The best shape of cluster for the Hubbard model on the square lattice of columnar dimers at n = 1

Spin-½ electrons move on an infinite two-dimensional lattice with sites A and B in each cell. Each cell's bonds, with the far end's cell offset in brackets, are of three types:
  α (dimers): A–B, with t = 1
  β (between dimers): B–A(1,0), with t = 0.8
  γ (between dimers): A–A(0,1), B–B(0,1), with t = 0.8
Each site has four bonds.

  H = −Σ_bonds t T_ij + Σ_sites (U/2) q_i²,

with T_ij = Σ_σ (c†_iσ c_jσ + h.c.) and q_i = n_i − 1. Here U = 2. There is n = 1 electron per site, and e is the ground-state energy per site.

Which of these clusters of five sites gives the highest lower bound on e? Sites are named by position, so B10 is site B of cell (1,0).
  (a) B00 B01 A10 B10 A20
  (b) A00 B00 B01 B02 A12
  (c) A00 B00 B01 B02 A10
  (d) A00 A01 B01 A02 A11
  (e) A00 B00 B01 B02 A11
  (f) B00 A01 B01 B02 A11
  (g) A00 B00 B01 A10 B10
  (h) A00 B00 B01 A10 A11
  (i) A00 B00 A01 B01 A10

Bounds are rounded outwards (lower ones down, upper ones up). Gaps come from the printed numbers.

Averaging a ground state over the lattice's symmetries keeps its energy and gives equivalent terms equal means. All sites are equivalent. So if a cluster operator h has the same total coefficient, for each type of term, as one cell of H, then 2e = ⟨h⟩, which is at least the lowest level λ of h over all sectors of particle number and Sᶻ. Particle–hole symmetry makes a chemical potential unnecessary. A cluster's means refer to the lowest state of h, or to a mixture if there are several. A cell has one α bond, one β bond and two γ bonds, so with the sites numbered as listed, equal weights are:
cluster | bonds | shape | weight of a bond (α, β, γ) | of a site
(a) | α 34, β 13 45, γ 12 | path | 1, 1/2, 2 | 2/5
(b) | α 12, β 45, γ 23 34 | path | 1, 1, 1 | 2/5
(c) | α 12, β 25, γ 23 34 | tree | 1, 1, 1 | 2/5
(d) | α 23, β 35, γ 12 24 | tree | 1, 1, 1 | 2/5
(e) | α 12, β 35, γ 23 34 | tree | 1, 1, 1 | 2/5
(f) | α 23, β 35, γ 13 34 | star | 1, 1, 1 | 2/5
(g) | α 12 45, β 24, γ 23 | tree | 1/2, 1, 2 | 2/5
(h) | α 12, β 24 35, γ 23 45 | 4-ring, one dangling site | 1, 1/2, 1 | 2/5
(i) | α 12 34, β 25, γ 13 24 | 4-ring, one dangling site | 1/2, 1, 1 | 2/5

Upper bounds come from trial states. Uncorrelated sites, filled at random so as to minimize just the on-site terms, have energy 0. A Hartree–Fock state in a doubled cell (local spins up to 0.22, hardly any net spin) gives e ≤ −0.9153. Separate strips holding 7/8 of the bonds, in matrix-product states of bond dimension 50, give e ≤ −0.8044. A gap is the distance from a lower bound to −0.9153, relative to the energy 0.9153 gained over the uncorrelated sites.

N lists the particle numbers in one optimal mixture, with uncertified probabilities.
cluster | equal weights | optimized weights | gap | N | seconds
(a) | −2.3198 | −2.2330 | 144% | 4 (0.20), 5 (0.60), 6 (0.20) | <0.1
(b) | −1.9231 | −1.8992 | 107% | 5 | <0.1
(c) | −1.8242 | −1.5886 | 74% | 4 (0.08), 5 (0.84), 6 (0.08) | 0.1
(d) | −1.7698 | −1.7242 | 88% | 4 (0.09), 5 (0.82), 6 (0.09) | <0.1
(e) | −1.8677 | −1.7780 | 94% | 4 (0.15), 5 (0.70), 6 (0.15) | 0.1
(f) | −1.4515 | −1.2805 | 40% | 2 (0.006), 3 (0.034), 4 (0.162), 5 (0.594), 6 (0.162), 7 (0.035), 8 (0.007) | 0.1
(g) | −1.9500 | −1.6096 | 76% | 3 (0.019), 4 (0.116), 5 (0.727), 6 (0.117), 7 (0.019), others (0.002) | 0.2
(h) | −1.7422 | −1.5727 | 72% | 5 | 0.1
(i) | −1.6182 | −1.5044 | 64% | 5 | 0.1

Cluster (f) is best either way. More bonds do not settle it: (h) has 5, against 4 in (f). Reweighting helps (g) most, by 0.3404.

The weights of (a) round to
  h = −T_34 − 0.59 T_13 − 0.21 T_45 − 1.6 T_12 + 0.87 q_1² + 0.34 q_2² + 0.44 q_3² + 0.35 q_4².
With 0, 1, 2, … electrons the lowest levels are about 2.00, −0.37, −2.29, −3.49, −4.465, −4.466, −4.465, −3.49, −2.29, −0.37, 2.00. The proved minimum gives e ≥ −4.4662/2 = −2.2331. A separate certificate, not shown, has less rounded coefficients, and its own minimum over all particle numbers gives −2.2330.

The weights of (i) round to
  h = −0.67 T_12 − 0.33 T_34 − 0.8 T_25 − 0.32 T_13 − 1.28 T_24 + 1.55 q_2² + 0.25 q_3² + 0.1 q_4² + 0.1 q_5².
The levels are about 2.00, −0.64, −2.34, −2.74, −2.990, −3.009, −2.990, −2.74, −2.34, −0.64, 2.00. The proved minimum gives e ≥ −3.0087/2 ≥ −1.5044.

For (f), h is the sum over rows of the coefficient times the average of the operators.
operators | equal share | mean at equal shares (uncertified) | optimized coefficient, rounded
q_i², total 2:
  q_1², q_4² | 2/5 | 0.17 | 0
  q_2² | 1/5 | 0.25 | 0
  q_3² | 1/5 | 0.46 | 2
  q_5² | 1/5 | 0.17 | 0
The terms that leave no choice add −T_23 − 0.8 T_35 − 1.6(T_13 + T_34)/2.
The levels are about 2.00, −0.98, −2.561, −2.561, −2.561, −2.561, −2.561, −2.561, −2.561, −0.98, 2.00. The proved minimum gives e ≥ −2.5609/2 ≥ −1.2805. Equal weights let ⟨q_3²⟩ exceed ⟨q_5²⟩ by 0.29, and the optimum brings both to about 0.36.

The gap 0.3652 of (f) splits among the terms of H by the difference of their uncertified means:
term | coefficient per site | mean in the bound | in the best trial state | part of the gap
T_ij on α bonds | −0.5 | 1.1233 | 0.9551 | 0.084
T_ij on β bonds | −0.4 | 0.8986 | 0.7785 | 0.048
T_ij on γ bonds | −0.8 | 0.8986 | 0.6607 | 0.190
q_i² | 1 | 0.3596 | 0.4021 | 0.043

Two shapes can share H, each adding its own λ. Pairing (f) with (i) gives −1.2798, and pairing it with (a), (b), (c), (d), (e), (g) or (h) gains nothing at this precision.

Result: −1.2798 ≤ e ≤ −0.9153, a gap of 40%. The lower bound comes from pairing (f) with (i), by a separate certificate that is not shown.

With U tripled, the optimized bounds become (a) −1.5657, (b) −1.2535, (c) −0.9723, (d) −1.0910, (e) −1.1267, (f) −0.7675, (g) −1.0159, (h) −0.9766 and (i) −0.9248, so the lead is unchanged.